Building the Kantorovich potential of four electrons on 12 sites of a simple cubic lattice

A finite lattice model has four electrons, at most one per site. The sites are A (1,0,0), B (1,0,1), C (1,1,1), D (1,0,2), E (1,1,2), F (1,2,2), G (0,0,3), H (0,1,3), J (1,1,3), K (2,1,3), L (0,2,3), M (1,2,3). The screened pair energy 120 exp(−r/5)/r is rounded to w = 98, 64, 49, 40, 34, 30, 24, 22, 20, 19, 16, 15 at squared distances r² = 1, 2, 3, 4, 5, 6, 8, 9, 10, 11, 13, 14. The mean occupations are ρ = A 0.1, B 0.2, C 0.2, D 0.3, E 0.4, F 0.3, G 0.3, H 0.4, J 0.7, K 0.4, L 0.3, M 0.4. A plan is a mixture of configurations (lists of occupied sites) with these means, and V is the least mean repulsion of any plan. No quantum state with these occupations has less.

The pair energies are
   B  C  D  E  F  G  H  J  K  L  M
A 98 64 40 34 24 20 19 20 19 15 16
B    98 98 64 34 34 30 34 30 22 24
C       64 98 64 30 34 40 34 30 34
D          98 40 64 49 64 49 30 34
E             98 49 64 98 64 49 64
F                30 49 64 49 64 98
G                   98 64 34 40 34
H                      98 40 98 64
J                         98 64 98
K                            34 64
L                               98

Given any potential u on the sites, call a configuration's repulsion minus its sum of u its net energy. If c is the lowest of the 495 net energies, averaging gives V ≥ c + Σ u_i ρ_i. Start from the Hartree potential Σ_{j≠i} w_ij ρ_j, rounded: u = A 111, B 169, C 190, D 213, E 269, F 225, G 186, H 239, J 250, K 200, L 209, M 238. The lowest is BEHM, with c = 310 − 169 − 269 − 239 − 238 = −605, so V ≥ −605 + 886.2 = 281.2.

If every lowest configuration has at most k electrons in a set S, but ρ(S) > k, raising u on S by δ gains δ(ρ(S) − k), until a fuller configuration ties. Each step scans many sets for an S with a large gain. It lists the configurations that are lowest, then one that ties with them soonest and its present net energy.
1. S = J has ρ = 0.7 but gets none from BEHM. BFHJ has 1 there, at 309 − 169 − 225 − 239 − 250 = −574, so δ = 31. Now u = (111, 169, 190, 213, 269, 225, 186, 239, 281, 200, 209, 238), c = −605, V ≥ 302.9.
2. S = ADEGJKM has ρ = 2.6 but gets at most 2 from BEHM, BFHJ. AEGM has 4 there, at 217 − 111 − 269 − 186 − 238 = −587, so δ = 18/2 = 9. Now u = (120, 169, 190, 222, 278, 225, 195, 239, 290, 209, 209, 247), c = −623, V ≥ 308.3.
3. S = ABDJK has ρ = 1.7 but gets 1 from AEGM, AEHM, BEHM. DFJL has 2 there, at 326 − 222 − 225 − 290 − 209 = −620, so δ = 3. Now u = (123, 172, 190, 225, 278, 225, 195, 239, 293, 212, 209, 247), c = −626, V ≥ 310.4.
4. S = JK has ρ = 1.1 but gets at most 1 from AEGM, AEHM, BEHM, DFJL. BJKL has 2 there, at 282 − 172 − 293 − 212 − 209 = −604, so δ = 22. Now u = (123, 172, 190, 225, 278, 225, 195, 239, 315, 234, 209, 247), c = −648, V ≥ 312.6.
5. S = EHJ has ρ = 1.5 but gets 1 from BJKL, CJKL, DFJL. AEJL has 2 there, at 280 − 123 − 278 − 315 − 209 = −645, so δ = 3. Now u = (123, 172, 190, 225, 281, 225, 195, 242, 318, 234, 209, 247), c = −651, V ≥ 314.1.
6. S = BDEGHM has ρ = 2 but gets at most 1 from AEJL, BJKL, CJKL, DFJL. BFGJ has 2 there, at 260 − 172 − 225 − 195 − 318 = −650, so δ = 1. Now u = (123, 173, 190, 226, 282, 225, 196, 243, 318, 234, 209, 248), c = −652, V ≥ 315.1.
7. S = BEHM has ρ = 1.4 but gets at most 1 from AEJL, BFGJ, BJKL, CGJM, DFHK, DFJL. BEJL has 2 there, at 331 − 173 − 282 − 318 − 209 = −651, so δ = 1. Now u = (123, 174, 190, 226, 283, 225, 196, 244, 318, 234, 209, 249), c = −653, V ≥ 315.5.
8. S = DEGHJ has ρ = 2.1 but gets at most 2 from AEJL, BEJL, BFGJ, BJKL, CGJM, DFHK, DHKM, EGKM. DFHJ has 3 there, at 364 − 226 − 225 − 244 − 318 = −649, so δ = 4. Now u = (123, 174, 190, 230, 287, 225, 200, 248, 322, 234, 209, 249), c = −661, V ≥ 315.9.
9. S = JK has ρ = 1.1 but gets 1 from AEJL, BEJL, BFGJ, CGJM, DFHJ, DFHK, DHKM, EGKM. BJKL has 2 there, at 282 − 174 − 322 − 234 − 209 = −657, so δ = 4. Now u = (123, 174, 190, 230, 287, 225, 200, 248, 326, 238, 209, 249), c = −665, V ≥ 316.3.
10. S = CEHJK has ρ = 2.1 but gets at most 2 from AEJL, BEJL, BFGJ, BJKL, CGJM, DFHJ, DFHK, DHKM, EGKM. CJKL has 3 there, at 300 − 190 − 326 − 238 − 209 = −663, so δ = 2. Now u = (123, 174, 192, 230, 289, 225, 200, 250, 328, 240, 209, 249), c = −669, V ≥ 316.5.
11. S = ABCEFHJKM has ρ = 3.1 but gets 3 from AEJL, BEJL, BJKL, CGJM, CJKL, DFHJ, DFHK, DHKM, EGKM. BFHJ has 4 there, at 309 − 174 − 225 − 250 − 328 = −668, so δ = 1. Now u = (124, 175, 193, 230, 290, 226, 200, 251, 329, 241, 209, 250), c = −672, V ≥ 316.6.

The lowest configurations can now be mixed into ρ, and such a plan attains the bound:
probability | configuration | repulsion | sum of u
0.2 | DFHJ | 40 + 49 + 64 + 49 + 64 + 98 = 364 | 1036
0.2 | EGKM | 49 + 64 + 64 + 34 + 34 + 64 = 309 | 981
0.1 | AEJL | 34 + 20 + 15 + 98 + 49 + 64 = 280 | 952
0.1 | BEJL | 64 + 34 + 22 + 98 + 49 + 64 = 331 | 1003
0.1 | BFHJ | 34 + 30 + 34 + 49 + 64 + 98 = 309 | 981
0.1 | CGJM | 30 + 40 + 34 + 64 + 34 + 98 = 300 | 972
0.1 | CJKL | 40 + 34 + 30 + 98 + 64 + 34 = 300 | 972
0.1 | DHKM | 49 + 49 + 34 + 40 + 64 + 64 = 300 | 972
Hence V = 0.2·364 + 0.2·309 + 0.1·280 + 0.1·331 + 0.1·309 + 0.1·300 + 0.1·300 + 0.1·300 = 316.6, which is 126.61 below the mean field, Σ_{i<j} w_ij ρ_i ρ_j = 443.21. Relative to that 126.61, the gap was 28% initially, 4.9% after step 3, 1.2% after step 6, 0.24% after step 9 and 0.079% after step 10.

Other starting points would have given:
trial potential | u, rounded | lowest | V ≥ | gap
zero | 0, 0, 0, 0, 0, 0, 0, 0, 0, 0, 0, 0 | AGKL | 162 | 122%
the Fermi–Amaldi potential, 3/4 of Σ_{j≠i} w_ij ρ_j | 83, 127, 143, 160, 202, 168, 139, 179, 188, 150, 156, 178 | BFHK | 272.4 | 35%
the potential of ρ less the one unit of charge nearest the site (its own first) | 60, 97, 119, 148, 211, 156, 127, 180, 221, 142, 140, 179 | AEHM | 291 | 20%